Freezing one spin at a time: a lower bound for a 10-site piece of the triangular lattice in the Hubbard model

The sites, with one orbital each, lie on a triangular grid:

 1   2
   3   4   5
 6   7   8   9
      10

The 17 nearest-neighbour bonds are 1–2–3–4–5, 6–7–8–9, 1–3, 2–4, 3–6, 3–7, 4–7, 4–8, 5–8, 5–9, 7–10 and 8–10. The Hamiltonian is H = −t Σ hᵢⱼ + U Σ nᵢ↑nᵢ↓, where hᵢⱼ = Σσ (c†ᵢσ cⱼσ + h.c.) hops along a bond. Here t = 1 and U = 8, so energies are in units of t.

We bound E₀, the lowest energy of this finite lattice model with 12 electrons, from below using only 10×10 matrices.

Bounds are rounded outwards (lower ones down, upper ones up), unless marked “about”. Gaps and percentages come from the printed numbers.

The one-electron levels are −3.870, −2.170, −1.261, −0.311, −0.044, 1, 1.181, 1.481, 1.820 and 2.174, so 12 free electrons close a shell below a gap of 0.181. Minimizing the one-body part and the interaction separately gives about 2.69. From above, the best determinant found, with Sᶻ = 2, gives 9.581 and a Lanczos vector of spin 0 over 44,100 determinants gives E₀ ≤ 8.636, a correlation energy of 0.945.

Every multiplet has a state with six electrons of each spin. Write H = H↑ + H↓, where H↑ has the up spins' one-body terms and half of the interaction. The down electrons don't move in H↑ (a Falicov–Kimball model), so its minimum is found by freezing them on six sites, raising those by 4, and filling the lowest six levels. H↓ has the same minimum. There are 210 patterns, in 110 symmetry classes, and all were bounded in interval arithmetic in <0.01 s. These are the lowest eight and the highest two. A bond is cut if just one of its ends holds a frozen electron.

frozen on | equivalent patterns | bonds cut | moving electrons there | energy ≥
{3, 4, 5, 6, 7, 8} | 2 | 7 | 2.13 | 2.8719
{1, 2, 3, 4, 7, 8} | 2 | 7 | 2.12 | 2.9247
{1, 2, 3, 4, 5, 8} | 2 | 7 | 2.11 | 3.0767
{2, 3, 4, 5, 7, 8} | 1 | 8 | 2.14 | 3.0909
{3, 4, 6, 7, 8, 10} | 1 | 6 | 2.14 | 3.0962
{3, 5, 6, 7, 8, 9} | 2 | 8 | 2.14 | 3.1464
{2, 3, 4, 6, 7, 8} | 2 | 7 | 2.18 | 3.1962
{1, 2, 3, 6, 7, 8} | 2 | 8 | 2.18 | 3.2579
{1, 3, 4, 6, 9, 10} | 2 | 12 | 2.27 | 4.8597
{1, 2, 4, 6, 9, 10} | 2 | 12 | 2.29 | 5.0011

With {3, 4, 5, 6, 7, 8} frozen, the filled levels are −1.688, −0.939, −0.249, 0.814, 1.847 and 3.087, and the next is 4.714. Before rounding, the filled levels add up to the table's first energy, so E₀ ≥ 2×2.8719 = 5.7438. That closes 51% of the distance from 2.69 to the upper bound and leaves 306% of the correlation energy.

Nothing yet makes the frozen and the moving electrons share one density, as the two spins do at Sᶻ = 0 in any multiplet. Adding Σ wᵢ(nᵢ↑ − nᵢ↓) to H↑ and subtracting it from H↓ leaves H unchanged, and keeps the halves mirror images. A moving electron now pays wᵢ and a frozen one −wᵢ. The table gives mean densities per spin and site for the pattern above, each rounded on its own, and tuned values of w, with w₁ = 0.

equivalent sites | frozen | moving | trial state | w
1, 9 | 0 | 0.98 | 0.61 | 0
2, 5 | 1/2 | 0.66 | 0.60 | −0.22
3, 8 | 1 | 0.32 | 0.61 | −0.38
4 | 1 | 0.39 | 0.60 | −0.17
6, 10 | 1/2 | 0.69 | 0.57 | 0.04
7 | 1 | 0.33 | 0.61 | −0.49

lowest patterns now | bonds cut | filled levels' sum ≥ | Σw over the pattern | energy ≥
{1, 2, 3, 6, 7, 10} | 5 | 2.5127 | −1.01 | 3.5227
{1, 2, 3, 4, 6, 7} | 4 | 2.3055 | −1.22 | 3.5255
{3, 4, 6, 7, 8, 10} | 6 | 2.1861 | −1.34 | 3.5261
{1, 2, 3, 5, 8, 9} | 8 | 2.3261 | −1.2 | 3.5261
{1, 2, 3, 4, 6, 10} | 7 | 2.8424 | −0.69 | 3.5324
{2, 4, 5, 6, 8, 9} | 8 | 2.5859 | −0.95 | 3.5359

So E₀ ≥ 2×3.5227 = 7.0454, and the gap shrinks by 45%, to 168% of the correlation energy. For other U and electron numbers N the same steps give:

U | N | a lowest pattern at w = 0 | bonds cut | E₀ ≥ | with tuned w | E₀ ≤ (determinant)
−4 | 12 | {1, 2, 4, 6, 9, 10} | 12 | −32.152 | −31.399 | −30.131
0.5 | 12 | {3, 4, 5, 6, 7, 8} | 7 | −11.838 | −11.480 | −11.401
2 | 12 | {3, 4, 5, 6, 7, 8} | 7 | −7.842 | −6.934 | −6.079
4 | 12 | {3, 4, 5, 6, 7, 8} | 7 | −3.051 | −1.861 | 0.236
16 | 12 | {3, 4, 5, 6, 7, 8} | 7 | 22.347 | 23.505 | 25.961
8 | 6 | {1, 6, 9} | 6 | −12.148 | −11.247 | −8.764
8 | 8 | {1, 4, 7, 9} | 12 | −9.850 | −9.651 | −7.143
8 | 10 | {2, 3, 5, 7, 8} | 13 | −6.221 | −5.352 | −3.171
8 | 14 | {2, 3, 4, 6, 7, 8, 9} | 7 | 22.045 | 22.788 | 24.388
8 | 16 | {1, 2, 3, 4, 5, 7, 8, 9} | 4 | 40.313 | 40.893 | 41.344
8 | 18 | {1, 2, 3, 4, 5, 6, 7, 9, 10} | 5 | 59.736 | 59.913 | 60.006